Sums of squares for the gap of a 5-state chain with a matrix-product ground state

On an infinite chain with the states |0⟩, |1⟩, |2⟩, |3⟩, |4⟩, Ω has amplitudes ⋯A(s₁)A(s₂)⋯, where
A(0) = [[0,0,0], [0,0,0], [1,0,0]]
A(1) = [[0,0,1], [0,0,1], [0,0,0]]
A(2) = [[1,−1,0], [0,1,0], [0,0,−2]]
A(3) = [[1,1,0], [−1,1,0], [0,0,−1]]
A(4) = [[1,0,0], [1,1,0], [0,0,0]]
In H = Σhᵢ, each h projects 2 adjacent sites on the kernel of their density matrix in Ω. Bound the bulk gap Δ.

All bounds are rounded outwards (lower ones down, upper ones up). The factor after “at least” comes from the printed bounds, and is rounded down.

The entries of A(s₁)A(s₂) give the 2-site states that occur in Ω:
(1,1): |10⟩ + |22⟩ + 2|23⟩ + |32⟩ + 2|34⟩ + |42⟩ + |43⟩ + |44⟩
(1,2): −2|22⟩ − |24⟩ + 2|33⟩ + |34⟩ − |42⟩ + |43⟩
(1,3): −2|12⟩ − |13⟩ + 2|31⟩ + |41⟩
(2,1): |10⟩ − |23⟩ + |24⟩ − |32⟩ − 2|33⟩ + |42⟩ + 2|44⟩
(2,2): |22⟩ + |23⟩ + |24⟩ + 2|32⟩ + |34⟩ + 2|43⟩ + |44⟩
(2,3): −2|12⟩ − |13⟩ + |21⟩ + 2|41⟩
(3,1): |02⟩ + |03⟩ + |04⟩ − 2|20⟩ − |30⟩
(3,2): −|02⟩ + |03⟩
(3,3): |01⟩ + 4|22⟩ + 2|23⟩ + 2|32⟩ + |33⟩
They span 9 of 25 dimensions. Products of length 2 span all 3×3 matrices and 3 sites have exactly 9 zero-energy states. So on any longer stretch those differ only by their end indices, and Ω is the infinite chain's only one. The range of h, split into the parts P that it does not mix, is the orthogonal complement, spanned by these vectors:
P₁: |00⟩; |11⟩; |14⟩; |40⟩
P₂: |23⟩ + |24⟩ − |32⟩ − |42⟩; |23⟩ − |32⟩ − |34⟩ + |43⟩; |22⟩ − |23⟩ − |32⟩ + |34⟩ + |43⟩ − |44⟩; 2|10⟩ − |23⟩ + |32⟩ − |44⟩; 3|01⟩ − |10⟩ − |22⟩ + |23⟩ − |33⟩; |10⟩ − 2|24⟩ + |32⟩ − 2|33⟩ − 2|42⟩
P₃: |04⟩ + |30⟩; |02⟩ + |03⟩ + |20⟩; |04⟩ + |20⟩ − |30⟩
P₄: |13⟩ − |21⟩ + |41⟩; |12⟩ − |13⟩ − |21⟩ + |41⟩; |12⟩ + |13⟩ + |21⟩ + |31⟩ + |41⟩

The transfer map E(X) = ΣA(s)XA(s)ᵀ is [[3,0,0,2,1], [0,3,−1,0,1], [0,−1,3,0,1], [2,0,0,3,1], [1,0,0,0,5]] on X₁₁,X₁₂,X₂₁,X₂₂,X₃₃ and [[−3,1], [1,−3]] on X₁₃,X₂₃ (likewise transposed). From (x + 4)²(x + 2)²(x − 1)(x − 2)(x − 4)²(x − 6) = 0 its top eigenvalue is λ = 6, with left eigenvector L = diag(3, 2, 5) and right R = [[4,1,0], [1,4,0], [0,0,4]]. The next in modulus is 4, so the correlation length is 2.47.

One site has density matrix [[20,0,0,0,0], [0,20,0,0,0], [0,0,106,46,19], [0,0,46,62,15], [0,0,19,15,32]]/240. A single mode Σₓe^(ikx)(Oₓ − ⟨O⟩)Ω is orthogonal to Ω, so Δ is at most its energy f/S, where f and S are the Fourier sums over all x of ⟨O₀†HOₓ⟩ and of the connected Cₓ = ⟨O₀†Oₓ⟩. Cₓ and S come from unrounded values. The 9 best distinct bounds from the |s⟩⟨t|, with k the best multiple of π/2 or π/3 for each O:
O | ⟨O⟩ | C₀, C₁, C₂ | f | k | S | Δ ≤
|2⟩⟨0| | 0 | 1/12, −1/48, 1/108 | 0.0636 + 0.0210 cos k | π | 1/6 | 0.256
|2⟩⟨1| | 0 | 1/12, −1/90, 1/270 | 0.0654 + 0.0266 cos k | π | 7/60 | 0.333
|2⟩⟨2| | 53/120 | 0.247, 317/4800, 167/4800 | 0.220 − 0.0223 cos k | 0 | 0.554 | 0.357
|2⟩⟨3| | 23/120 | 0.222, 0.0480, 0.0312 | 0.210 − 0.0514 cos k | 0 | 0.502 | 0.316
|3⟩⟨0| | 0 | 1/12, −5/288, 1/96 | 0.07529 + 0.01795 cos k | π | 17/96 | 0.324
|3⟩⟨1| | 0 | 1/12, −1/60, 1/180 | 0.07935 + 0.02195 cos k | π | 2/15 | 0.431
|3⟩⟨2| | 23/120 | 0.405, 0.0480, 0.0312 | 0.447 − 0.0945 cos k | 0 | 0.685 | 0.515
|3⟩⟨4| | 1/16 | 497/3840, 0.0385, 0.0236 | 0.107 − 0.0180 cos k | 0 | 219/640 | 0.261
|4⟩⟨4| | 2/15 | 26/225, 43/1800, 17/1200 | 0.1174 − 0.01131 cos k | 0 | 0.2346 | 0.453
Optimizing a plane wave of one tensor B that replaces the A's on 1, 2, 3 sites (36, 180, 900 parameters, 9 s) gives Δ ≤ 0.0429, 0.0371, 0.0356 at k = 0.

Lower bounds. Let εₘ be the least nonzero level of m consecutive terms with open ends. Terms more than 1 apart commute, so their products are ≥ 0, and ‖h‖ ≤ 1. Squaring the block and adding its translates, as Knabe did, then gives Δ ≥ (mεₘ − 1)/(m − 1), which no length below makes positive. More flexibly, a semidefinite program makes Σᵢⱼhᵢhⱼ/(m − |i − j|) − γΣhᵢ/m + Y⊗1 − 1⊗Y ≥ 0 on the block, where Y acts on the excited states of m − 1 terms, within each class of strings that they connect. Over all translates Y cancels and only distant products are missing, so H² ≥ γH and Δ ≥ γ.
m | largest matrix | εₘ ≥ | unknowns in Y | γ | seconds
2 | 44 | 0.1125 | 37 | fails (≈ −0.47) | 0.08
3 | 195 | 0.0857 | 1669 | fails (≈ −0.034) | 4

So Δ ≤ 0.0356, and none of these lower bounds is positive. The level ε₃ exceeds Δ by a factor of at least 2.4. A ring of 6 sites has gap 0.0255 (uncertified).